Choosing N-representability conditions beyond P, Q and G: one Ge–Ge σ bond and two Ge–H σ bonds of digermane with its Ge1–Ge2 bond stretched to 4.10 Å

Digermane (Ge₂H₆, SMILES [GeH3][GeH3], with its heavy atoms numbered from the left), with its Ge1–Ge2 bond stretched from 2.36 to 4.10 Å. Bond lengths in Å: Ge1–H4, Ge2–H6 1.50. We keep 6 electrons in 6 atom-centred combinations of RHF/def2-SVP orbitals, and freeze the other 64. They are 1 = sp(Ge1→H4), 2 = s(H4), 3 = sp(Ge2→H6), 4 = s(H6), 5 = sp(Ge1→Ge2), 6 = sp(Ge2→Ge1).

H = Σ h_pq E_pq + ½ Σ (pq|rs)(E_pq E_rs − δ_qr E_ps), where E_pq = a_p†a_q + b_p†b_q, and a and b annihilate up and down electrons. Our bounds are for this finite model, defined by these rounded integrals, with h_pq = h_qp, (pq|rs) = (qp|rs) = (rs|pq) and all others zero. Repulsion integrals under 2 were replaced by their mean field. All energies are in millihartree.
h11 = −1365, h22 = −1478, h33 = −1365, h44 = −1478, h55 = −1380, h66 = −1380, h12 = −314, h13 = 4, h14 = −4, h15 = −111, h16 = −2, h23 = −4, h24 = 5, h25 = 11, h26 = −5, h34 = −314, h35 = −2, h36 = −111, h45 = −5, h46 = 11, h56 = −44
(11|11) = 449, (11|22) = 384, (11|33) = 120, (11|44) = 104, (11|55) = 334, (11|66) = 150, (22|22) = 776, (22|33) = 104, (22|44) = 90, (22|55) = 251, (22|66) = 127, (33|33) = 449, (33|44) = 384, (33|55) = 150, (33|66) = 334, (44|44) = 776, (44|55) = 127, (44|66) = 251, (55|55) = 392, (55|66) = 192, (66|66) = 392
(12|12) = 14, (15|15) = 34, (25|25) = 5, (34|34) = 14, (36|36) = 34, (46|46) = 5, (56|56) = 5
(11|12) = 24, (11|13) = 2, (11|14) = −2, (11|15) = 22, (11|16) = 2, (11|25) = −5, (11|34) = −3, (11|36) = 2, (11|46) = 4, (11|56) = −6, (22|12) = 22, (22|15) = 13, (22|16) = 5, (22|25) = −26, (22|26) = −7, (22|34) = −3, (22|46) = 3, (22|56) = −5, (33|12) = −3, (33|13) = 2, (33|15) = 2, (33|23) = −2, (33|25) = 4, (33|34) = 24, (33|35) = 2, (33|36) = 22, (33|46) = −5, (33|56) = −6, (44|12) = −3, (44|25) = 3, (44|34) = 22, (44|35) = 5, (44|36) = 13, (44|45) = −7, (44|46) = −26, (44|56) = −5, (55|12) = −4, (55|15) = 20, (55|16) = −3, (55|25) = 8, (55|34) = −3, (55|35) = −2, (55|36) = 5, (55|46) = 4, (55|56) = 5, (66|12) = −3, (66|15) = 5, (66|16) = −2, (66|25) = 4, (66|34) = −4, (66|35) = −3, (66|36) = 20, (66|46) = 8, (66|56) = 5
(12|15) = 3, (12|25) = −3, (15|16) = −3, (15|25) = −3, (15|36) = −2, (34|36) = 3, (34|46) = −3, (35|36) = −3, (36|46) = −3

How cheaply can we bound the energy E of the lowest singlet to within 0.07? The variational 2-RDM (two-electron reduced density matrix) lower bound, or bootstrap, is a semidefinite program. Its unknowns are the one- and two-body moments (expectation values), and it minimizes ⟨H⟩ under conditions that the true state meets. The moments that it finds, the minimizer, need not be those of any state. They can be taken real, and averaged over spin rotations. We start with the sum rules ⟨N⟩ = 6, ⟨E_pq N⟩ = 6⟨E_pq⟩ and ⟨S²⟩ = 0, and with ⟨O†O⟩ ≥ 0 for every O that removes two electrons (the P condition), adds two (Q) or moves one (G). At each step we try further conditions, going on to larger ones, up to a limit, if none gains much. We shortlist them by their results, and from that list keep the cheapest that meets the target, or else the cheapest that gains at least two thirds as much as the best.

For orbital 1, say, α1 = a1†a1, β1 = b1†b1, α1′ = 1 − α1, n1 = E11, m1 = 2 − n1, q1 = n1 − 1, S1 is its spin, and s1 projects on single occupation. A configuration lists the number of electrons in each orbital. The upper bound comes from a trial state, here the lowest singlet eigenvector, at −6425.322. Its main configurations, with their weights rounded down, are 111111 27.9%, 021111 11.8%, 110211 11.8%, 112011 7.7%, 201111 7.7%, 020211 4.9%. Numbers are computed in floating point unless they are called proved. Proved bounds are rounded outwards. Unproved energies and gains can be off by 1 in their last digit, as we round them so that they add up. Working uses the printed numbers, an expectation value given without working uses the unrounded moments, and a 0 may be a small number rounded.

Step 1. P, Q and G give −6426.409, which leaves a gap of 1.087. We show a few of the moments, rounded, in units of 10⁻⁴. We mostly pick ones that differ a lot from the trial state's, or that a test below depends on.
moment | meaning | trial state | minimizer
q3q6 | excess electrons in sp(Ge2→H6) times excess electrons in sp(Ge2→Ge1) | −161 | −185
S1·S5 | spin correlation of sp(Ge1→H4) and sp(Ge1→Ge2) | 43 | 114
S2·S6 | spin correlation of s(H4) and sp(Ge2→Ge1) | −22 | 44
S3·S6 | spin correlation of sp(Ge2→H6) and sp(Ge2→Ge1) | 43 | 114
S4·S5 | spin correlation of s(H6) and sp(Ge1→Ge2) | −22 | 44
E51² | a pair from sp(Ge1→H4) to sp(Ge1→Ge2) | 62 | 11
E63² | a pair from sp(Ge2→H6) to sp(Ge2→Ge1) | 62 | 11
Against the trial state, the minimizer changes the terms of H that move no electrons by −1.91. Among the others, it saves most on moving a pair from sp(Ge1→H4) to sp(Ge1→Ge2) (−0.17), then a pair from sp(Ge2→H6) to sp(Ge2→Ge1) (−0.17), then two electrons from sp(Ge2→H6) and sp(Ge1→Ge2) to sp(Ge1→H4) and sp(Ge2→Ge1) (−0.06).

To find the numbered tests, we scan thousands of simple inequalities at the minimizer, and pick a few that it breaks, favouring short ones with a large estimated gain.

Erdahl's T1 condition is ⟨O†O + OO†⟩ ≥ 0 for any sum O of products of three annihilators. The three-body terms cancel.
(1) This tests the amplitude for moving an electron from sp(Ge2→H6) to sp(Ge1→Ge2) with the T1 operators u = a3a4b6, v = a3a4b4 and w = a4b5a6, writing (u,v) for ⟨u†v + vu†⟩.
(u,u) = ⟨α3α4β6 + α3′α4′β6′⟩ = ⟨¼ + ¼ q3q4 + ¼ q3q6 + ¼ q4q6 + ⅓ S3·S4 − ⅓ S3·S6 − ⅓ S4·S6⟩ = 2500 + ¼(−4047) + ¼(−185) + ¼(52) + ⅓(−4360) − ⅓(114) − ⅓(−117) ≈ 2.7
(v,v) = ⟨α3α4β4 + α3′α4′β4′⟩ = ⟨½ − ½ s4 + ½ q3q4⟩ = 5000 − ½(5915) + ½(−4047) = 19
(w,w) = ⟨α4β5α6 + α4′β5′α6′⟩ = ⟨¼ + ¼ q4q5 + ¼ q4q6 + ¼ q5q6 − ⅓ S4·S5 + ⅓ S4·S6 − ⅓ S5·S6⟩ = 2500 + ¼(−83) + ¼(52) + ¼(−1622) − ⅓(44) + ⅓(−117) − ⅓(−6083) ≈ 4061
(u,v) = ⟨−b6†b4 + b6†b4α3 + b6†b4α4⟩ = ⟨⅓ E64 − ½ E64m4 + ⅓ E64q3 + ⅙ E34E63⟩ = ⅓(148) − ½(−13) + ⅓(−646) + ⅙(940) ≈ −2.8
(u,w) = ⟨a6†b5†b6a3⟩ = ⟨⅙ E53 + ⅙ E53q6 + ⅓ E63E56⟩ = ⅙(−100) + ⅙(−415) + ⅓(751) = 164.5
(v,w) = ⟨a6†b5†b4a3⟩ = ⟨⅙ E53E64 + ⅓ E63E54⟩ = ⅙(251) + ⅓(143) = 89.5
For O = 20u + 5v − w, (O,O) = 400(2.7) + 25(19) + 4061 + 200(−2.8) − 40(164.5) − 10(89.5) = −2419, which is impossible. The trial state gives 887. Mixing in 2419/3306 ≈ 73% of the trial state would repair it, so alone it can close at most that much of the gap.

T2 is like T1, but for products of a creator followed by two annihilators. Braces limit O to some orbitals. Three sets in braces give the orbitals for each of O's three factors. Doublet or quartet limits O to that spin. We can ask that a few orbitals have a positive reduced density matrix, with only the electron numbers and spins that the other orbitals can complete. Its higher moments are new unknowns, shared with any other condition on those orbitals.
A condition's cost is its number of Lagrange multipliers: one for an equation or inequality, and r(r + 1)/2 for each spin block with r rows, which makes 2034 for P, Q and G. Its least eigenvalue is that of its matrix at the current minimizer, in the moments' units, with a row for each distinct product of operators. Its gain is the rise in the bound when we add it and solve again. A density matrix has a row for each allowed state. Higher moments are chosen to make the least eigenvalue as large as possible, even where kept conditions share them.
To search for good orbitals for a type of condition, we estimate the gains of many choices, solve with up to three of the most promising, and list the best. Other candidates may just take the orbitals of a numbered test. In all we solve with 14 conditions, and list 6.
condition | cost | least eigenvalue | gain
(1) alone | 1 | – | 0.067
density matrix of {1,2} | 15 | 0.14 | 0.000
T1 on {4}{3,5}{4,6} | 24 | −9.9 | 0.174
T2 on {1,2}†{2}{1,5} | 46 | −3.1 | 0.084
T1 on {3,4,5,6} | 220 | −15 | 0.401
doublet T2 on {1,2,5}†{1,2}{1,5} | 231 | −14 | 0.136
We keep T1 on {3,4,5,6}, and the gap falls to 0.686.

Step 2.
moment | meaning | trial state | minimizer
q1q5 | excess electrons in sp(Ge1→H4) times excess electrons in sp(Ge1→Ge2) | −161 | −187
S1·S5 | spin correlation of sp(Ge1→H4) and sp(Ge1→Ge2) | 43 | 118
S2·S6 | spin correlation of s(H4) and sp(Ge2→Ge1) | −22 | 51
E51² | a pair from sp(Ge1→H4) to sp(Ge1→Ge2) | 62 | 12
E13E65 | electrons from sp(Ge2→H6) to sp(Ge1→H4) and from sp(Ge1→Ge2) to sp(Ge2→Ge1) | −122 | −337

(2) This tests the amplitude for moving an electron from sp(Ge1→H4) to sp(Ge2→Ge1) with the T1 operators u = a1a2b5, v = a1a2b2 and w = a2b5a6.
(u,u) = ⟨α1α2β5 + α1′α2′β5′⟩ = ⟨¼ + ¼ q1q2 + ¼ q1q5 + ¼ q2q5 + ⅓ S1·S2 − ⅓ S1·S5 − ⅓ S2·S5⟩ = 4
(v,v) = ⟨α1α2β2 + α1′α2′β2′⟩ = ⟨½ − ½ s2 + ½ q1q2⟩ = 19
(w,w) = ⟨α2β5α6 + α2′β5′α6′⟩ = ⟨¼ + ¼ q2q5 + ¼ q2q6 + ¼ q5q6 − ⅓ S2·S5 + ⅓ S2·S6 − ⅓ S5·S6⟩ = 4169
(u,v) = ⟨−b5†b2 + b5†b2α1 + b5†b2α2⟩ = ⟨⅓ E52 − ½ E52m2 + ⅓ E52q1 + ⅙ E12E51⟩ = −3
(u,w) = ⟨−a6†a1 + a6†a1α2 + a6†a1β5⟩ = ⟨⅙ E61q2 + ⅓ E61q5 − ⅙ E21E62 + ⅙ E51E65⟩ = 169
(v,w) = ⟨a6†b5†b2a1⟩ = ⟨⅙ E51E62 + ⅓ E61E52⟩ = 105
For O = 20u + 6v − w, (O,O) = 400(4) + 36(19) + 4169 + 240(−3) − 40(169) − 12(105) = −2287, which is impossible. The trial state gives 866.

We solve with 12 conditions, and list 6.
condition | cost | least eigenvalue | gain
density matrix of {1,2} | 15 | 0.17 | 0.000
T1 on {4}{3,5}{4,6} | 24 | 0 | 0.000
T1 on {1,2,5} | 37 | −8.4 | 0.097
doublet T2 on {1,2,5}†{5}{1,2} | 78 | −7.5 | 0.013
T1 on {1,2,5,6} | 220 | −15 | 0.341
T2 on {1,2,5}†{1,2}{1,5} | 276 | −14 | 0.235
The last addition has cut the gain of T1 on {4}{3,5}{4,6} from 0.174 to 0.000. We keep T1 on {1,2,5,6}, and the gap falls to 0.345.

Step 3.
moment | meaning | trial state | minimizer
S2·S6 | spin correlation of s(H4) and sp(Ge2→Ge1) | −22 | −3
S3·S5 | spin correlation of sp(Ge2→H6) and sp(Ge1→Ge2) | −72 | −85
S4·S5 | spin correlation of s(H6) and sp(Ge1→Ge2) | −22 | −3
E65 | an electron from sp(Ge1→Ge2) to sp(Ge2→Ge1) | 7339 | 7347
E13E65 | electrons from sp(Ge2→H6) to sp(Ge1→H4) and from sp(Ge1→Ge2) to sp(Ge2→Ge1) | −122 | −404

(3) This tests the amplitude for moving two electrons from sp(Ge2→H6) and sp(Ge1→Ge2) to sp(Ge1→H4) and sp(Ge2→Ge1) with the T1 operators u = a3a4a5 and v = a1a4a6.
(u,u) = ⟨α3α4α5 + α3′α4′α5′⟩ = ⟨¼ + ¼ q3q4 + ¼ q3q5 + ¼ q4q5 + ⅓ S3·S4 + ⅓ S3·S5 + ⅓ S4·S5⟩ = 2500 + ¼(−4059) + ¼(67) + ¼(−79) + ⅓(−4346) + ⅓(−85) + ⅓(−3) = 4.25
(v,v) = ⟨α1α4α6 + α1′α4′α6′⟩ = ⟨¼ + ¼ q1q4 + ¼ q1q6 + ¼ q4q6 + ⅓ S1·S4 + ⅓ S1·S6 + ⅓ S4·S6⟩ = 2500 + ¼(−64) + ¼(67) + ¼(48) + ⅓(1) + ⅓(−85) + ⅓(−71) ≈ 2461
(u,v) = ⟨a1†a6†a5a3⟩ = ⟨⅙ E13E65 − ⅙ E63E15⟩ = ⅙(−404) − ⅙(356) ≈ −127
For O = 20u + v, (O,O) = 400(4.25) + 2461 + 40(−127) = −919, which is impossible. The trial state gives 979.

T2′ extends T2 by letting each of its two squares add its own single annihilators, on any of the same orbitals, to O.
We solve with 29 conditions, and list 12. From a long list like this one we also drop some at random, but never the best of all.
condition | cost | least eigenvalue | gain
(3) with any coefficients | 3 | −2.4 | 0.018
density matrix of {1,2,5} | 105 | −0.13 | 0.033
doublet T2 on {1,2,3,4,6}†{1,2}{1,2} | 210 | −4.4 | 0.000
T1 on {1,3,5,6} | 220 | −3.0 | 0.004
T1 on {1,5}{2,6}{2,3,5} | 246 | −10 | 0.060
T2 on {1,2,5}†{1,2}{1,5} | 276 | −1.3 | 0.026
density matrices of {1,2,3}, {1,2,4}, {1,2,5} and {3,4,6} | 420 | −0.13 | 0.054
T2 on {1,3,5,6}†{1,5}{2,5} | 484 | −3.7 | 0.048
T2′ on {4,6}†{3,5}{1,4,6} | 673 | −2.1 | 0.042
density matrix of {3,4,5,6} | 860 | −0.17 | 0.109
T1 on {1,2,3,5,6} | 875 | −13 | 0.128
T2 on {1,3,5,6}†{1,5}{1,2,6} | 1200 | −5.1 | 0.074
We keep the density matrix of {3,4,5,6}, and the gap falls to 0.236.

Step 4. The unit is now 10⁻⁵.
moment | meaning | trial state | minimizer
S1·S5 | spin correlation of sp(Ge1→H4) and sp(Ge1→Ge2) | 433 | 571
S2·S6 | spin correlation of s(H4) and sp(Ge2→Ge1) | −223 | −60
E13E65 | electrons from sp(Ge2→H6) to sp(Ge1→H4) and from sp(Ge1→Ge2) to sp(Ge2→Ge1) | −1221 | −2709
E51E63 | electrons from sp(Ge1→H4) to sp(Ge1→Ge2) and from sp(Ge2→H6) to sp(Ge2→Ge1) | 1393 | 2845
E63E15 | electrons from sp(Ge2→H6) to sp(Ge2→Ge1) and from sp(Ge1→Ge2) to sp(Ge1→H4) | 1574 | 3162
Against the trial state, the minimizer changes the terms of H that move no electrons by −0.294. Among the others, it saves most on moving two electrons from sp(Ge2→H6) and sp(Ge1→Ge2) to sp(Ge1→H4) and sp(Ge2→Ge1) (−0.064), then two electrons from sp(Ge1→H4) and sp(Ge2→H6) to sp(Ge1→Ge2) and sp(Ge2→Ge1) (−0.058), then an electron from sp(Ge1→H4) to sp(Ge2→H6) (−0.054).

(4) This tests the amplitude for moving two electrons from sp(Ge1→H4) and s(H6) to sp(Ge2→H6) and sp(Ge1→Ge2) with the T1 operators u = a3a4a5, v = a3a5a6 and w = a1a4a6.
(u,u) = ⟨α3α4α5 + α3′α4′α5′⟩ = ⟨¼ + ¼ q3q4 + ¼ q3q5 + ¼ q4q5 + ⅓ S3·S4 + ⅓ S3·S5 + ⅓ S4·S5⟩ = 13
(v,v) = ⟨α3α5α6 + α3′α5′α6′⟩ = ⟨¼ + ¼ q3q5 + ¼ q3q6 + ¼ q5q6 + ⅓ S3·S5 + ⅓ S3·S6 + ⅓ S5·S6⟩ = 336
(w,w) = ⟨α1α4α6 + α1′α4′α6′⟩ = ⟨¼ + ¼ q1q4 + ¼ q1q6 + ¼ q4q6 + ⅓ S1·S4 + ⅓ S1·S6 + ⅓ S4·S6⟩ = 24618
(u,v) = ⟨a6†a4 − a6†a4α3 − a6†a4α5⟩ = ⟨⅙ E64 − ⅙ E64q3 − ⅙ E64q5 + ⅙ E34E63 + ⅙ E54E65⟩ = 62
(u,w) = ⟨a1†a6†a5a3⟩ = ⟨⅙ E13E65 − ⅙ E63E15⟩ = −978
(v,w) = ⟨a3†a5†a4a1⟩ = ⟨⅙ E31E54 − ⅙ E51E34⟩ = −2753
For O = 11u + 6v + w, (O,O) = 121(13) + 36(336) + 24618 + 132(62) + 22(−978) + 12(−2753) = −8081, which is impossible. The trial state gives 2244. So alone it can close at most 8081/10325 ≈ 78% of the gap.

We solve with 13 conditions, and list 6.
condition | cost | least eigenvalue | gain
(4) alone | 1 | – | 0.021
density matrices of {1,2,3}, {1,2,4} and {1,2,5} | 315 | −0.77 | 0.015
T2′ on {1,2,3,4,5}†{3,4}{3,4} | 480 | −142 | 0.000
T1 on {1,3,5}{1,4,6}{3,4,5,6} | 721 | −167 | 0.081
T1 on {1,2,3,5,6} | 875 | −169 | 0.103
T2 on {1,3,4,5,6}†{3,6}{4,5} | 1030 | −94 | 0.053
We keep T1 on {1,3,5}{1,4,6}{3,4,5,6}, and the gap falls to 0.155.

Step 5.
moment | meaning | trial state | minimizer
S2·S4 | spin correlation of s(H4) and s(H6) | −18 | −55
S2·S5 | spin correlation of s(H4) and sp(Ge1→Ge2) | −549 | −613
S2·S6 | spin correlation of s(H4) and sp(Ge2→Ge1) | −223 | −138
E63 | an electron from sp(Ge2→H6) to sp(Ge2→Ge1) | 11385 | 11418
E65 | an electron from sp(Ge1→Ge2) to sp(Ge2→Ge1) | 73393 | 73439

We solve with 19 conditions, and list 9.
condition | cost | least eigenvalue | gain
T1 on {2,3,4,6} | 220 | −40 | 0.001
density matrices of {1,2,3}, {1,2,4}, {1,2,5} and {1,2,6} | 420 | −0.84 | 0.022
T1 on {1,5,6}{2,3,5}{2,5,6} | 520 | −52 | 0.025
density matrix of {1,2,5,6} | 860 | −1.2 | 0.046
T1 on {1,2,3,5,6} | 875 | −66 | 0.037
T2′ on {1,2,4,5,6}†{1,5}{1,2,5} | 1395 | −62 | 0.033
T2 on {1,2,5}†{1,2,4}{1,5,6} | 1626 | −14 | 0.023
all of T1 | 2695 | −136 | 0.074
T2′ on {1,3,4,5,6}†{3,5}{1,4,5,6} | 4285 | −26 | 0.023
We keep all of T1, and the gap falls to 0.081.

Step 6.
moment | meaning | trial state | minimizer
S1·S4 | spin correlation of sp(Ge1→H4) and s(H6) | 4 | 21
S2·S4 | spin correlation of s(H4) and s(H6) | −18 | −44
S2·S6 | spin correlation of s(H4) and sp(Ge2→Ge1) | −223 | −187
E63 | an electron from sp(Ge2→H6) to sp(Ge2→Ge1) | 11385 | 11390
E65 | an electron from sp(Ge1→Ge2) to sp(Ge2→Ge1) | 73393 | 73402

We solve with 7 conditions, and list 3.
condition | cost | least eigenvalue | gain
density matrix of {1,2,5,6} | 860 | −0.34 | 0.016
T1 on {1,2,3,4,5} | 875 | 0.03 | 0.000
T2′ on {1,2,5,6} | 2928 | −11 | 0.011
We keep the density matrix of {1,2,5,6}, and the gap falls to 0.065.

These six additions cost 5576, and meet the target. Leaving out each addition in turn would lose 0.000, 0.000, 0.016, 0.000, 0.044 and 0.016. So T1 on {1,3,5}{1,4,6}{3,4,5,6}, the costliest that the target can spare, could now be dropped, which would save 721 and leave a gap of 0.065. For comparison, P, Q and G would leave 0.116 with all of T1 at a cost of 2695, or 0.004 with all of T2′ at a cost of 30201.

For the conditions that we kept, the Lagrange multipliers write H as a constant plus terms with nonnegative expectation values (a sum-of-squares certificate, too long to print). Rounding them and the trial state, checking in exact arithmetic and rounding the result outwards proves −6425.388 ≤ E ≤ −6425.322.
Evaluating the certificate in the trial state shows where the remaining gap is, rounded so as to add up: 0.001 in P, 0.043 in G, 0.003 in the density matrix of {3,4,5,6}, 0.015 in all of T1 and 0.003 in the density matrix of {1,2,5,6}. The other conditions have under 0.001 each.